The best shape of cluster for the periodic Anderson model on the zigzag ladder at n = 3

Spin-½ electrons move on an infinite one-dimensional lattice. Each site i also has a second orbital, labelled i′. The bonds are of two types:
  α (first neighbours): j–(j+1), with t = 1
  β (second neighbours): j–(j+2), with t = −1
Each site has four bonds.

  H = −Σ_bonds t T_ij + Σ_sites [U₂ d_i′ + ε′ n_i′ − v T_ii′],

with T_ij = Σ_σ (c†_iσ c_jσ + h.c.), n_i = n_i↑ + n_i↓ and d_i = n_i↑ n_i↓. Here U₂ = 6, ε′ = −3 and v = 2. There are n = 3 electrons per site, and e is the ground-state energy per site.

Which of these clusters of four sites gives the highest lower bound on e?
  (a) 0 1 3 5
  (b) 0 1 3 4
  (c) 0 1 2 4
  (d) 0 1 2 3

Bounds are rounded outwards (lower ones down, upper ones up). Gaps come from the printed numbers.

Averaging a ground state over the lattice's symmetries keeps its energy and gives equivalent terms equal means. So if a cluster operator h has the same total coefficient, for each type of term, as one cell of H − μ Σ (n_i + n_i′), then e − 3μ = ⟨h⟩, which is at least the lowest level λ of h over all sectors of particle number and Sᶻ. Each bound has its own best μ, and a cluster's means refer to a mixture of the lowest states of h with the right density. A cell has one α bond and one β bond, so with the sites numbered as listed, equal weights are:
cluster | bonds | shape | weight of a bond (α, β) | of a site
(a) | α 12, β 23 34 | path | 1, 1/2 | 1/4
(b) | α 12 34, β 23 | path | 1/2, 1 | 1/4
(c) | α 12 23, β 13 34 | triangle, one dangling site | 1/2, 1/2 | 1/4
(d) | α 12 23 34, β 13 24 | two triangles | 1/3, 1/2 | 1/4

Upper bounds come from trial states. Uncorrelated sites, filled at random so as to minimize just the on-site terms, have energy −4. A Hartree–Fock state in a tripled cell (local spins up to 0.31 per orbital, hardly any net spin) gives e ≤ −4.3406. Matrix-product states of bond dimension 16, 40 and 100 give e ≤ −4.3517, −4.3688 and −4.3740. A gap is the distance from a lower bound to −4.3740, relative to the energy −4 + 4.3740 = 0.3740 gained over the uncorrelated sites.

Each bound is at its best μ. N lists the particle numbers in one optimal mixture, with uncertified probabilities.
cluster | equal weights | optimized weights | gap | N | seconds
(a) | −5.0741 | −4.8972 | 140% | 11 (0.01), 12 (0.98), 13 (0.01) | 26
(b) | −5.0374 | −4.8696 | 133% | 12 | 9
(c) | −4.7973 | −4.6999 | 87% | 12 | 28
(d) | −4.6800 | −4.6619 | 77% | 12 | 7

Cluster (d) is best either way. Here a cluster with more bonds always gives the better optimized bound. Reweighting helps (a) most, by 0.1769.

The weights of (a), at μ = 3.52, round to
  h = −0.74 T_11′ − 0.6 T_22′ − 0.65 T_33′ − 0.01 T_44′ − T_12 + 0.84 T_23 + 0.16 T_34 + 1.85 d_1′ + 2.27 d_2′ + 1.89 d_3′ − 0.01 d_4′ − 2.14 n_1′ − 2.16 n_2′ − 2.22 n_3′ − 1.03 n_1 − 1.45 n_2 − 0.95 n_3 − 0.09 n_4.
With 0, 1, 2, … electrons the lowest levels are about 0.00, −3.03, −6.02, −8.47, −10.69, −12.56, −14.04, −14.91, −15.23, −15.38, −15.443, −15.450, −15.458, −15.454, −15.36, −14.75, −14.08. The proved minimum gives e ≥ −15.4580 + 3.52 × 3 = −4.8980. A separate certificate, not shown, has less rounded coefficients, and its own minimum over all particle numbers gives −4.8972.

The weights of (c), at μ = 3.42, round to
  h = −0.56 T_11′ − 0.63 T_22′ − 0.72 T_33′ − 0.09 T_44′ − 0.3 T_12 − 0.7 T_23 + 0.59 T_13 + 0.41 T_34 + 1.33 d_1′ + 1.72 d_2′ + 2.74 d_3′ + 0.21 d_4′ − 1.52 n_1′ − 1.89 n_2′ − 2.78 n_3′ − 0.23 n_4′ − 0.79 n_1 − 0.93 n_2 − 1.49 n_3 − 0.21 n_4.
The levels are about 0.00, −3.19, −5.83, −8.00, −9.87, −11.57, −12.98, −13.87, −14.27, −14.58, −14.82, −14.947, −14.961, −14.924, −14.87, −14.30, −13.68. The proved minimum gives e ≥ −14.9606 + 3.42 × 3 = −4.7006. A separate certificate with less rounded coefficients gives −4.6999.

For (d), at μ = 3.21, h is the sum over rows of the coefficient times the average of the operators.
operators | equal share | mean at equal shares (uncertified) | optimized coefficient, rounded
T_ii′, total −2:
  T_11′, T_44′ | 1/2 | 0.83 | −0.86
  T_22′, T_33′ | 1/2 | 0.85 | −1.14
T_ij on α bonds, total −1:
  T_12, T_34 | 2/3 | 0.50 | −0.8
  T_23 | 1/3 | 0.67 | −0.2
d_i′, total 6:
  d_1′, d_4′ | 1/2 | 0.43 | 2.41
  d_2′, d_3′ | 1/2 | 0.46 | 3.59
n_i′, total −6.21:
  n_1′, n_4′ | 1/2 | 1.43 | −2.45
  n_2′, n_3′ | 1/2 | 1.45 | −3.76
n_i, total −3.21:
  n_1, n_4 | 1/2 | 1.59 | −1.37
  n_2, n_3 | 1/2 | 1.52 | −1.84
The terms that leave no choice add (T_13 + T_24)/2.
The levels are about 0.00, −2.23, −4.43, −6.36, −8.09, −9.53, −10.89, −12.04, −13.04, −13.65, −14.10, −14.284, −14.292, −14.17, −14.00, −13.43, −12.84. The proved minimum gives e ≥ −14.2919 + 3.21 × 3 = −4.6619. Equal weights let ⟨T_23⟩ exceed ⟨T_12⟩ by 0.17, and the optimum brings both to about 0.53.

The gap 0.2879 of (d) splits among the terms of H by the difference of their uncertified means:
term | coefficient per site | mean in the bound | in the best trial state | part of the gap
T_ii′ | −2 | 0.84108 | 0.83393 | 0.0143
T_ij on α bonds | −1 | 0.53368 | 0.43932 | 0.0944
T_ij on β bonds | 1 | −0.79108 | −0.38665 | 0.4044
d_i′ | 6 | 0.44206 | 0.36753 | −0.4472
n_i′ | −3 | 1.43579 | 1.36180 | 0.2220

Two shapes can share H, each adding its own λ. Pairing (d) with (c) gives −4.6481. No other pair was tried.

Result: −4.6481 ≤ e ≤ −4.3740, a gap of 73%. The lower bound comes from pairing (d) with (c), by a separate certificate that is not shown. The best mean-field energy found, −4.3406, is too high by 0.0334 to 0.3075.

With U₂ set to zero, the optimized bounds become (a) −9.4765, (b) −9.4715, (c) −8.8539 and (d) −8.7656, so the lead is unchanged.